Slowest relaxation of a stirred mixture of 3 species

N particles react by
2A ⇌ A + C, k = 3 forward, 1 back
A + B ⇌ 2B, k = 1 forward, 1 back
A + B ⇌ 2C, k = 9 forward, 1 back
A + C ⇌ 2B, k = 1 forward, 3 back
2B ⇌ B + C, k = 3 forward, 1 back
at rates k·nn′/N, or k·n(n − 1)/N for like reactants. Bound the master equation's least nonzero decay rate Δ, over all compositions, as N → ∞.

All bounds are rounded outwards (lower ones down, upper ones up). The percentage width comes from the printed bounds.

Write dp/dt = −Hp/N. Detailed balance holds at A:B:C = 1:1:3, so H is similar to a sum of positive terms hᵢⱼ, one for each pair of particles. Two particles: H = [[6,0,−1,0,0,0], [0,10,0,−2,0,−2], [−6,0,2,−6,0,0], [0,−1,−1,14,−1,0], [0,0,0,−6,1,0], [0,−9,0,0,0,2]] on AA,AB,AC,BB,BC,CC. So a pair term has norm at most 15.384.

Upper bounds. The fractions obey a′ = −3a² − 10ab + 4b² + c², b′ = −8ab + 2ac − 10b² + bc + c², c′ = 3a² + 18ab − 2ac + 6b² − bc − 2c². Near an equilibrium, linear observables are eigenfunctions up to an error of order 1/√N, so each nonzero eigenvalue x of the linearized dynamics is at least Δ. Its matrix is minus the Jacobian. For example, by composition A:B:C,
1:1:3 has [[16,2,−6], [2,25,−9], [−18,−27,15]]/5, x(5x² − 56x + 132) = 0, so Δ ≤ (28 − 2√31)/5 ≤ 3.3729.

Lower bounds. H² sums products of pair terms that coincide (≥ 0), share one particle (T) or are disjoint (R ≥ 0). If T + tR ≥ κH for n particles and some fixed t, averaging over the n-subsets of N particles gives T + tR(n − 3)/(N − 3) ≥ κH(N − 2)/(n − 2). For large N the left side is at most H², so Δ ≥ κ/(n − 2). For n = 3, κ is the least generalized eigenvalue away from the zero mode. On the class of connected states on which H acts:
AAA,AAB,AAC,ABB,ABC,ACC,BBB,BBC,BCC,CCC: H = [[18,0,−2,0,0,0,0,0,0,0], [0,26,0,−2,−1,−2,0,0,0,0], [−18,0,10,−6,0,−2,0,0,0,0], [0,−2,−2,34,−1,0,−6,0,−2,0], [0,−6,0,−6,13,0,−18,−2,0,−6], [0,−18,−6,0,0,6,0,−6,0,0], [0,0,0,−2,−1,0,42,−2,0,0], [0,0,0,0,−1,−2,−18,16,−2,0], [0,0,0,−18,0,0,0,−6,4,0], [0,0,0,0,−9,0,0,0,0,6]], T = [[234,0,−40,6,0,4,0,0,0,0], [0,440,12,−66,−31,−40,12,14,4,6], [−360,36,86,−168,0,−16,36,6,12,0], [18,−66,−56,776,−26,6,−294,22,−52,6], [0,−186,0,−156,112,12,−630,14,12,−42], [108,−360,−48,54,18,42,108,−36,0,0], [0,4,4,−98,−35,4,1200,−84,6,6], [0,42,6,66,7,−12,−756,94,−10,0], [0,36,36,−468,18,0,162,−30,28,0], [0,54,0,54,−63,0,162,0,0,24]], κ = −3.559
That proves nothing.

Lower bounds on Δ as n grows. Knabe's version uses only the n-particle gap ε and the pair term's norm, and the other columns are κ/(n − 2):
n | largest matrix | gap ε of H ≥ | Knabe (ε − 15.384)/(n − 2) | t = 0 | t = 1 | t = 100 | seconds
3 | 10 | 1.636 | none | fails (≈ −3.6) | fails (≈ −3.6) | fails (≈ −3.6) | 0.01
4 | 15 | 4.238 | none | fails (≈ −1.9) | fails (≈ −1.1) | 3.01 | 0.02
5 | 21 | 7.987 | none | fails (≈ −1.0) | 0.315 | 3.24 | 0.02
7 | 36 | 16 | 0.1232 | 0.0155 | 1.40 | 3.322 | 0.03
10 | 66 | 26.4 | 1.377 | 0.809 | 2.07 | 3.346 | 0.04
15 | 136 | 43.37 | 2.15 | 1.42 | 2.54 | 3.357 | 0.09
25 | 351 | 77.15 | 2.68 | 1.86 | 2.89 | 3.3648 | 0.7

So 3.3648 ≤ Δ ≤ 3.3729, a width of 0.24% of the upper bound. A worst state (uncertified) at n = 25, t = 100 has mean composition 22:20:58%, against 20:20:60% for the best equilibrium above.